Cutting a 12-site piece of the triangular lattice into fragments: lower bounds in the attractive Hubbard model

The sites, with one orbital each, lie on a triangular grid:

 1   2   3       4
   5   6   7   8   9
        10  11
          12

The 20 nearest-neighbour bonds are 1–2–3, 5–6–7–8–9, 10–11–12, 1–5, 2–5, 2–6, 3–6, 3–7, 4–8, 4–9, 6–10, 7–10, 7–11, 8–11 and 10–12. The Hamiltonian is H = −t Σ hᵢⱼ + U Σ nᵢ↑nᵢ↓, where hᵢⱼ = Σσ (c†ᵢσ cⱼσ + h.c.) hops along a bond. Here t = 1 and U = −6, so energies are in units of t.

We bound E₀, the lowest energy of this finite lattice model with 12 electrons, using interacting pieces of at most six sites.

Bounds are rounded outwards (lower ones down, upper ones up, after a tiny safety margin that can shift even round values). Gaps and percentages come from the printed numbers.

From above, the best determinant found gives −41.041 and a Lanczos vector of spin 0 over 853,776 determinants gives E₀ ≤ −43.032, with a hopping energy of −12.4. For a lower bound, put xᵢ = nᵢ − 1 and qᵢ = xᵢ²/2. Since Σxᵢ = 0, the on-site terms equal −6Σqᵢ, and any multiple μΣxᵢ can be subtracted. If H is cut into pieces, E₀ is at least the sum of their lowest eigenvalues, each taken over all electron numbers N and spins S (Anderson's bound).

Start with the bonds. Each term is shared equally among those of the 20 pieces that contain it. Here μ = 0. Like pieces share a row.

piece | how many | N, S | energy ≥
−h₁₂ − 3q₁ − (3/2)q₂ | 5 | 2, 0 | −3.4197
−h₁₅ − 3q₁ − 2q₅ | 1 | 2, 0 | −3.6085
−h₂₃ − (3/2)q₂ − 2q₃ | 2 | 2, 0 | −3.0581
−h₂₆ − 1.5q₂ − 1.2q₆ | 5 | 2, 0 | −2.7859
−h₃₆ − 2q₃ − 1.2q₆ | 3 | 2, 0 | −2.9541
−h₄₉ − 3(q₄ + q₉) | 1 | 2, 0 | −4.0001
−h₆₇ − 1.2(q₆ + q₇) | 1 | 2, 0 | −2.6881
−h₈,₁₁ − (3/2)(q₈ + q₁₁) | 2 | 2, 0 | −2.8861

So E₀ ≥ −5×3.4197 − 3.6085 − 2×3.0581 − 5×2.7859 − 3×2.9541 − 4.0001 − 2.6881 − 2×2.8861 = −62.0754. The pieces' ground states disagree: ⟨q₂⟩ is 0.330 in {2, 6} but 0.373 in {1, 2} (the symmetry-averaged trial state has 0.418). Moving a little of a term to the piece where it contributes the higher energy raises the sum.

The next table tunes the shares, then adds a free-electron piece that spans the whole graph (its minimum is −Σ|one-electron levels|), and then lets overlapping pieces trade terms Sᵢ·Sⱼ, xᵢxⱼ and longer hops that cancel in the sum. Each entry has its own tuned μ. A piece that lies inside a larger one is dropped.

pieces | how many | sites in each | equal | tuned | free piece | trades | gap/hopping energy | seconds
bonds | 20 | 2 | −62.08 | −61.87 | −51.06 | −51.06 | 65% | 2.6
stars (a site and its neighbours) | 6 | 5–6 | −45.44 | −44.10 | −44.10 | −43.93 | 7.2% | 16
connected triples | 36 | 3 | −52.77 | −48.34 | −47.47 | −47.36 | 35% | 15
triangles | 9 | 3 | −49.38 | −48.42 | −47.49 | −47.48 | 36% | 1.9
connected sets of four | 66 | 4 | −51.78 | −45.52 | −45.52 | −45.34 | 19% | 150
fused triangles (joined in pairs where they share a bond) | 8 | 3–4 | −47.43 | −45.79 | −45.79 | −45.62 | 21% | 2.7

For the stars, the three steps remove 56%, 0% and 7% of the equal shares' gap.

Here is a whole certificate on the stars, with the shares from the column “tuned” rounded. Here μ = 0.26. A piece's slack is its mean in the trial state less its bound.

piece | copies | N, S | energy ≥ | slack
−(h₁₂ + h₁₅) − 0.37(h₂₃ + h₂₆) − 0.83h₂₅ − 0.05h₃₆ − 0.49h₅₆ − 6q₁ − 4.53q₂ − 0.15q₃ − 5.07q₅ + 0.19q₆ − 0.26(x₁ + x₂) − 0.3x₅ − 0.01x₆ | 1 | 6, 0 | −9.434 | 0.098
−0.63(h₂₃ + h₂₆) − 0.17h₂₅ − 0.89h₃₆ − 0.61h₃₇ − 0.51h₅₆ − 0.59h₆₇ − 0.49h₆,₁₀ − 0.07h₇,₁₀ − 1.47q₂ − 5.51q₃ − 0.93q₅ − 5.84q₆ − 0.55q₇ − 0.15q₁₀ − 0.28x₃ + 0.04x₅ − 0.24x₆ − 0.06x₇ + 0.05x₁₀ | 1 | 4, 0 | −9.035 | 0.309
−0.06h₃₆ − 0.39h₃₇ − 0.37h₆₇ − 0.18h₆,₁₀ − 0.52h₇₈ − 0.49h₇,₁₀ − 0.5h₇,₁₁ − 0.2h₈,₁₁ − 0.24h₁₀,₁₁ − 0.34q₃ − 0.33q₆ − 5.02q₇ − 0.72q₈ − 1.33q₁₀ − 1.21q₁₁ + 0.02x₃ − 0.02x₆ − 0.14x₇ − 0.01x₈ − 0.03x₁₀ − 0.05x₁₁ | 1 | 4, 0 | −5.628 | 0.283
−(h₄₈ + h₄₉ + h₈₉) − 0.41h₇₈ − 0.01h₇,₁₁ − 0.49h₈,₁₁ − 6(q₄ + q₉) + 0.09q₇ − 5.14q₈ − 0.46q₁₁ − 0.26(x₄ + x₈ + x₉) − 0.02x₇ + 0.01x₁₁ | 1 | 6, 0 | −10.384 | 0.131
−0.04h₆₇ − 0.33h₆,₁₀ − 0.28h₇,₁₀ − 0.18h₇,₁₁ − 0.41(h₁₀,₁₁ + h₁₁,₁₂) − 0.64h₁₀,₁₂ − 0.02q₆ − 0.14q₇ − 3.81q₁₀ − 0.93q₁₁ − 3.12q₁₂ + 0.01x₆ − 0.01x₇ − 0.17x₁₀ − 0.1x₁₁ − 0.14x₁₂ | 1 | 6, 0 | −4.980 | 0.146
−0.07h₇₈ − 0.16h₇,₁₀ − 0.31(h₇,₁₁ + h₈,₁₁) − 0.35h₁₀,₁₁ − 0.36h₁₀,₁₂ − 0.59h₁₁,₁₂ − 0.38q₇ − 0.14q₈ − 0.71q₁₀ − 3.4q₁₁ − 2.88q₁₂ − 0.03x₇ + 0.01x₈ − 0.11x₁₀ − 0.12(x₁₁ + x₁₂) | 1 | 6, 0 | −4.658 | 0.121

So E₀ ≥ −9.434 − 9.035 − 5.628 − 10.384 − 4.980 − 4.658 = −44.119. The slacks add up to 1.088, which is this certificate's gap up to rounding, and 28% of that lies in the piece on {2, 3, 5, 6, 7, 10}. The best entry in the table of all the cuts gives −43.93 ≤ E₀ ≤ −43.032.